Second-order perturbation theory made rigorous: a lower bound on the ²D° energy of Cl¹²⁺

In Cl¹²⁺, N = 5 electrons move around a fixed nucleus of charge Z = 17. In atomic units their nonrelativistic Hamiltonian is H = Σ h_i + Σ 1/r_ij, with h = −½∇² − Z/r and the second sum over the 10 pairs. We bound E, the lowest energy with total spin S = 1/2, orbital angular momentum L = 2 and odd parity, in the continuum and not just in a basis set. H conserves those and the z components of S and L, so we fix them all. States and levels of H always mean those of this sector. Working is shown rounded, but the final bounds have been verified in interval arithmetic from the exact integrals. Bounds on E are rounded outwards, and the windows between them come from the printed numbers. Some other working uses unrounded values, so its last digits may not match, and a number printed as zero may only be small.

Shells and pairs
The levels of h are −Z²/2n², which is −144.5 for the K shell (1s) and −36.125 for the L shell (2s and 2p). Call everything orthogonal to them external, or X. There h ≥ −Z²/18 = −16.06. The lowest occupation of the shells is K²L³, with a one-electron energy of −(11/8)Z² = −397.375. Its only ²D° term comes from the configuration 1s² 2p³. Call it Φ. Here are the hydrogenic pair states ψ, with the mean number of pairs that Φ has in each. The last column is the squared norm of the part of ψ/r₁₂ in which both electrons are external.
pair | number | ⟨r₁₂⟩ | ⟨1/r₁₂⟩ | both external
1s² ¹S | 1 | 0.1287 | 10.62 | 55.4
1s2s ¹S | 0 | 0.3630 | 3.941 | –
1s2s ³S | 0 | 0.3683 | 3.195 | –
1s2p ¹P° | 3/2 | 0.3005 | 4.418 | 5.46
1s2p ³P° | 9/2 | 0.3166 | 3.837 | 1.27
2s² ¹S | 0 | 0.4979 | 2.557 | –
2s2p ¹P° | 0 | 0.3957 | 3.254 | –
2s2p ³P° | 0 | 0.5239 | 2.258 | –
2p² ¹S | 0 | 0.4019 | 3.686 | –
2p² ³P | 3/2 | 0.4246 | 2.789 | 1.04
2p² ¹D | 3/2 | 0.4155 | 3.148 | 3.71
The pairs 2s² ¹S and 2p² ¹S have the same symmetry. The element between them is 0.1110 for r₁₂.

The upper bound
Summed over the pairs, the repulsion is 10.62 + (3/2)·4.418 + (9/2)·3.837 + (3/2)·2.789 + (3/2)·3.148 = 43.42, so the hydrogenic state has the energy −353.95. With Z − q in place of Z in its orbitals, it has −(11/8)(Z² − q²) + 2.554(Z − q). That is least at q = 0.929, and gives E ≤ −355.13. Hydrogenic orbitals with the separate charges 16.6 for 1s and 14.6 for 2p give E ≤ −356.18.

Floors under the other states
Bazley's inequality says that 1/r₁₂ ≥ Π(Π r₁₂ Π)⁻¹Π for any projector Π on pair states. For each pair we may choose Π according to where the other electrons are, since that commutes with everything that acts on the pair. Take Π to project on the KK, KL or LL pair states, whichever makes the number of K electrons 2. The resulting Hamiltonian conserves the occupation of the shells. With two K electrons, each pair within the K and L shells keeps a repulsion of 1/⟨r₁₂⟩. The exception is 2s² ¹S with 2p² ¹S, whose 2 × 2 matrix has to be inverted. That gives them 2.140 and 2.652, with −0.5913 between them. All other pairs keep nothing.

In K²L²X, the K and L electrons must have spin 0 or 1. Of such terms, 1s² 2s² with 1s² 2p² ¹S keeps the least repulsion, 7.771 + 2.755 + 3·2.715 + 2.140 = 20.81 in 1s² 2s², likewise 23.23 in 1s² 2p², and −0.59 between them. The lower eigenvalue of that matrix is 20.67. In the same way, each other occupation that occurs in the sector has a floor under its energy.
occupation | one-electron energy ≥ | lowest term | repulsion kept | floor
K²L²X | −377.31 | 1s² 2s² with 1s² 2p² ¹S | 20.67 | −356.63
K²LX² | −357.24 | 1s² 2s ²S | 13.22 | −344.01
KL⁴ | −289.00 | – | 0 | −289.00
KL³X | −268.93 | – | 0 | −268.93
KL²X² | −248.86 | – | 0 | −248.86
L⁵ | −180.62 | – | 0 | −180.62
L⁴X | −160.56 | – | 0 | −160.56
L³X² | −140.49 | – | 0 | −140.49
Of the remaining occupations that symmetry doesn't rule out, K²X³ has the lowest floor, −329.40.
Φ itself keeps a repulsion of 34.12, for an energy of −363.25. So far, then, E ≥ −363.26.

Treating Φ exactly
We needn't give up any repulsion in Φ. Let μ = ⟨Φ|H|Φ⟩ = −353.95, and let R = (H − μ)Φ be the residual. Divide the states orthogonal to Φ into parts, such that H is at least the operator that equals μ + g_c on part c, and let w_c be the squared norm of R in that part. For a state aΦ + Σ χ_c, completing the square in each χ_c gives
⟨H − μ + x⟩ ≥ x|a|² + Σ [2 Re(a⟨χ_c|R⟩) + (x + g_c)|χ_c|²] ≥ [x − Σ w_c/(x + g_c)]|a|².
So E ≥ μ − x whenever every x + g_c is positive and x ≥ Σ w_c/(x + g_c). This is the Feshbach–Schur, or Löwdin, bound. Each gap g_c is a floor less μ.

Since Φ is an eigenstate of Σ h_i, R is just the part of (Σ 1/r_ij)Φ that is orthogonal to Φ. Its weight in KL²X² is (3/2)·5.46 + (9/2)·1.27 = 13.9. Its weight in K²L²X can be estimated from the spherical mean Y(r) of the potential that an outer electron feels from the others. The external part of Y times its orbital has a squared norm of ⟨Y²⟩ less the part within K and L, which is 236.1 − 208.3 = 27.8 for 2p. That adds up to 83.5 over the outer electrons, and with exchange and the other moves it is 69.4. Its whole squared norm is the variance σ² = 184, and the lowest gap is g = −2.68. Temple's inequality needs a gap g well above zero, and is of no use here. Our inequality with a single part needs x(x − 2.68) = 184, or x = 15.0. But not all of R lies at the lowest floor. With one part for each occupation, x = 10.27:
part | weight w | gap g | w/(x + g)
K²L²X | 69.4 | −2.68 | 9.14
K²LX² | 7.13 | 9.94 | 0.35
KL⁴ | 10.5 | 64.95 | 0.14
KL³X | 24.8 | 85.02 | 0.26
KL²X² | 13.9 | 105.1 | 0.12
L⁵ | 0.139 | 173.3 | 0.00
L⁴X | 2.51 | 193.4 | 0.01
L³X² | 55.4 | 213.5 | 0.25

Step 1
We can divide a part further by the hydrogenic shell n of its external electrons, counting the continuum as n = ∞. Beyond shell n, each has h ≥ −Z²/2(n + 1)². At each step we try separating the next shell wherever we can, as far as n = 4 for one external electron and n = 3 for two.

Fixing the angular momentum l of a lone external electron fixes the parity of the others and limits their L, which can rule out their lowest term. In each part of K²L²X that isn't yet divided by l, we try separating the l with the most weight among those that would raise the floor.

The Hamiltonian H′ behind the floors discards D = H − H′ ≥ 0, whose mean in Φ is Δ = 43.42 − 34.12 = 9.30. With P = |Φ⟩⟨Φ|, our bound amounts to dropping (1 − P)D(1 − P). If we drop (1 − τP)D(1 − τP) instead, R is multiplied by τ, and Φ loses (1 − τ)²Δ. Writing s = Σ w_c/(x + g_c), the condition becomes x ≥ (1 − τ)²Δ + τ²s, which at the best τ is x ≥ sΔ/(s + Δ).

Of the seven divisions that we try, we list the best two.
try | x falls by
separate n = 3 in K²L²X | 1.66
separate l = 1 in K²L²X | 1.11
use the discarded repulsion | 3.91
So we use the discarded repulsion. Then x = 6.36, with s = 20.10.

Step 2
Of the seven divisions that we try, we list the best three.
try | x falls by
separate n = 3 in K²L²X | 0.79
separate l = 1 in K²L²X | 0.67
separate n = 3 in K²LX² | 0.01
So we separate n = 3 in K²L²X. Then x = 5.57, with:
part | weight w | gap g | w/(x + g)
K²L²X with n = 3 for X | 22.7 | −2.68 | 7.86
K²L²X with n ≥ 4 for X | 46.7 | 4.34 | 4.71

Step 3
The floors don't need any repulsion in Φ. So where Π would put a pair's electron back in the L shell to make K²L³, we can instead project on pairs with that electron in shell n = 3. The largest eigenvalue of r₁₂ is under 13.62/Z with a K partner and 16.81/Z with an L partner, so that shell's floor in K²L²X rises by 17(2/13.62 + 2/16.81) = 4.52. But Φ then keeps only its KK repulsion, so Δ grows to 35.65.

Of the eight divisions that we try, we list the best three.
try | x falls by
separate l = 1 in K²L²X with n = 3 for X | 0.49
separate n = 4 in K²L²X | 0.11
separate l = 1 in K²L²X with n ≥ 4 for X | 0.09
let the n = 3 electron of K²L²X feel the repulsion | −1.08
So we separate l = 1 in K²L²X with n = 3 for X, for which the lowest term is 1s² 2p² ³P. Then x = 5.08, with:
part | weight w | gap g | w/(x + g)
K²L²X with l = 1 and n = 3 for X | 22.3 | −0.42 | 4.80
K²L²X with l ≠ 1 and n = 3 for X | 0.356 | −2.68 | 0.15

Step 4
Of the seven divisions that we try, we list the best three.
try | x falls by
separate n = 4 in K²L²X | 0.18
separate l = 1 in K²L²X with n ≥ 4 for X | 0.15
separate n = 3 in K²LX² | 0.03
let the n = 3 electron of K²L²X feel the repulsion | −1.30
So we separate n = 4 in K²L²X. Then x = 4.90, with:
part | weight w | gap g | w/(x + g)
K²L²X with n = 4 for X | 6.51 | 4.34 | 0.70
K²L²X with n ≥ 5 for X | 40.2 | 7.59 | 3.21

Step 5
Of the seven divisions that we try, we list the best three.
try | x falls by
separate l = 1 in K²L²X with n = 4 for X | 0.02
separate l = 1 in K²L²X with n ≥ 5 for X | 0.08
separate n = 3 in K²LX² | 0.03
let the n = 3 electron of K²L²X feel the repulsion | −1.04
So we separate l = 1 in K²L²X with n ≥ 5 for X, for which the lowest term is 1s² 2p² ³P. Then x = 4.82, with:
part | weight w | gap g | w/(x + g)
K²L²X with l = 1 and n ≥ 5 for X | 38.9 | 9.85 | 2.65
K²L²X with l ≠ 1 and n ≥ 5 for X | 1.22 | 7.59 | 0.10

Step 6
Of the six divisions that we try, we list the best three.
try | x falls by
separate l = 1 in K²L²X with n = 4 for X | 0.02
separate n = 3 in K²LX² | 0.03
separate n = 3 in KL³X | 0.00
let the n = 3 electron of K²L²X feel the repulsion | −0.91
We keep a try only if it lowers x by at least 1.2%, before rounding. Here none does, so we stop.

The proof
Take x = 4.83. The lowest gap of any state is −2.68, so every x + g_c is positive, and Σ w_c/(x + g_c) = 22.329/4.4059 + 0.35590/2.1491 + 6.5131/9.1735 + 38.937/14.681 + 1.2198/12.425 + 7.1301/14.765 + 10.514/69.780 + 24.797/89.850 + 13.885/109.92 + 0.13921/178.16 + 2.5098/198.22 + 55.368/218.29 = 9.997. With Δ = 9.304, that makes sΔ/(s + Δ) = 4.819 ≤ x. So E ≥ μ − 4.83, with μ ≥ −353.96.

Result
−358.79 ≤ E ≤ −356.18. The window of 2.61 is 6.0% of the hydrogenic state's repulsion, where Bazley's inequality alone left 7.08.